The vorticity at which a superconducting ring nucleates in a uniform field

The linearized Ginzburg–Landau operator H = (−i∇ − A)² + 4r² acts on the continuum ring 2/3 < r < 1, with ∂ψ/∂r = 0 at r = 2/3 and ∂ψ/∂r = 0 at r = 1. The field is B = 8, in the hole too, plus a line of 2/3 flux quanta at the centre, so A_φ = (2/3)/r + 4r. Which angular factor e^(imφ) has the lowest level E, and what is E?

Bounds, including those on the potential, are rounded outwards (lower ones down, upper ones up). Gaps come from the printed numbers.

The enclosed flux is Φ = 2/3 + 4r² quanta, and sector m has the potential (m − Φ)²/r² + 4r². Since 22/9 ≤ Φ ≤ 14/3, any m < 2 or m > 5 has a higher potential everywhere than the nearer of those two, and can't be lowest. Put r = 2/3 + (1/3)x and call the radial function f(x). For f > 0 obeying the boundary conditions, a sector's lowest level lies within the range of Hf/f (Barta). When its numerator and denominator are expanded in x^j(1 − x)^(n − j), with n the larger degree, Hf/f is a weighted mean of the ratios of their coefficients. Numerical solutions suggest separating the sectors at 3.88.

The potential alone exceeds 4 for m = 5.

m = 3: Hf = [−(324 + 324x + 81x²)f″ − (162 + 81x)f′ + (89 − 32x + 312x² + 160x³ + 20x⁴)f]/(36 + 36x + 9x²), with f′(1) = 0 and f′(0) = 0.
  f = 50 − 3x² − 3x³ + 5x⁴ − x⁵, f′ = −6x − 9x² + 20x³ − 5x⁴,
  Hf/f = (6394 + 7148x + 4155x² − 6184x³ + 1415x⁴ + 360x⁵ + 1052x⁶ + 428x⁷ − 60x⁸ − 20x⁹)/(1800 + 1800x + 342x² − 216x³ + 45x⁴ + 117x⁵ + 9x⁶ − 9x⁷).
The ratios are 6394/1800 ≈ 3.55, 64694/18000 ≈ 3.59, 291523/79542 ≈ 3.67, 760141/203778 ≈ 3.73, 1257498/333531 ≈ 3.77, 1366104/361872 ≈ 3.78, 975771/260577 ≈ 3.74, 444717/120312 ≈ 3.70, 119178/32400 ≈ 3.68, 14688/3888 ≈ 3.78, all below 3.88.

m = 2: Hf = [−(324 + 324x + 81x²)f″ − (162 + 81x)f′ + (80 + 256x + 384x² + 160x³ + 20x⁴)f]/(36 + 36x + 9x²).
  f = 9 − 3x² + 2x³, f′ = −6x + 6x²,
  Hf/f = (2664 + 1332x − 672x² − 626x³ − 460x⁴ + 288x⁵ + 260x⁶ + 40x⁷)/(324 + 324x − 27x² − 36x³ + 45x⁴ + 18x⁵).
The ratios are 2664/324 ≈ 8.22, 19980/2592 ≈ 7.71, 63264/8721 ≈ 7.25, 109234/16029 ≈ 6.81, 110196/17451 ≈ 6.31, 64356/11331 ≈ 5.68, 20232/4104 ≈ 4.93, 2826/648 ≈ 4.36, all above 3.88.

m = 4: Hf = [−(324 + 324x + 81x²)f″ − (162 + 81x)f′ + (260 − 320x + 240x² + 160x³ + 20x⁴)f]/(36 + 36x + 9x²).
  f = 50 + 9x² − 16x³ + 10x⁴ − 2x⁵, f′ = 18x − 48x² + 40x³ − 10x⁴,
  Hf/f = (7168 + 6356x + 11424x² − 19776x³ + 12500x⁴ − 2070x⁵ + 660x⁶ + 800x⁷ − 120x⁸ − 40x⁹)/(1800 + 1800x + 774x² − 252x³ − 135x⁴ + 144x⁵ + 18x⁶ − 18x⁷).
The ratios are 7168/1800 ≈ 3.982, 70868/18000 ≈ 3.937, 320320/79974 ≈ 4.005, 840272/206766 ≈ 4.064, 1392852/342207 ≈ 4.070, 1511718/375579 ≈ 4.025, 1079748/273294 ≈ 3.951, 494640/127224 ≈ 3.888, 134352/34425 ≈ 3.903, 16902/4131 ≈ 4.092, all above 3.88.

So the ground state has m = 3. Polynomials fitted to flatten Hf/f about the numerical energies, checked exactly, for it and for m = 4, which lies about 0.286 higher:
degree | E ≥ | E ≤ | m = 4 level ≥ | ≤ | E's gap/splitting | seconds
3 | 3.2 | 4.7 | 3.0 | 6.0 | 5.2 | 0.01
4 | 3.60 | 3.81 | 3.79 | 4.21 | 0.73 | 0.01
6 | 3.70426 | 3.70523 | 3.985 | 3.997 | 0.0034 | 0.02
8 | 3.704688 | 3.704767 | 3.99080 | 3.99119 | 2.8e-4 | 0.03
11 | 3.70472679 | 3.70472700 | 3.9909919 | 3.9909932 | 7.3e-7 | 0.04

The candidate sectors' lowest levels are about 6.299 (m = 2), 3.705 (m = 3), 3.991 (m = 4) and 7.073 (m = 5). The commutator bound H ≥ B + 4r² would claim 88/9, which is false here: it omits a boundary term.

The lowest sector as B is scaled, with the flux line fixed:
factor | m | lower | upper
0.3 | 1 | 3.2834 | 3.2835
0.55 | 2 | 3.1055 | 3.1056
0.85 | 3 | 3.3134 | 3.3135
1 | 3 | 3.7047 | 3.7048
1.1 | 4 | 3.7547 | 3.7548
So E is lower at factor 0.55 than at 0.3, although the field is stronger.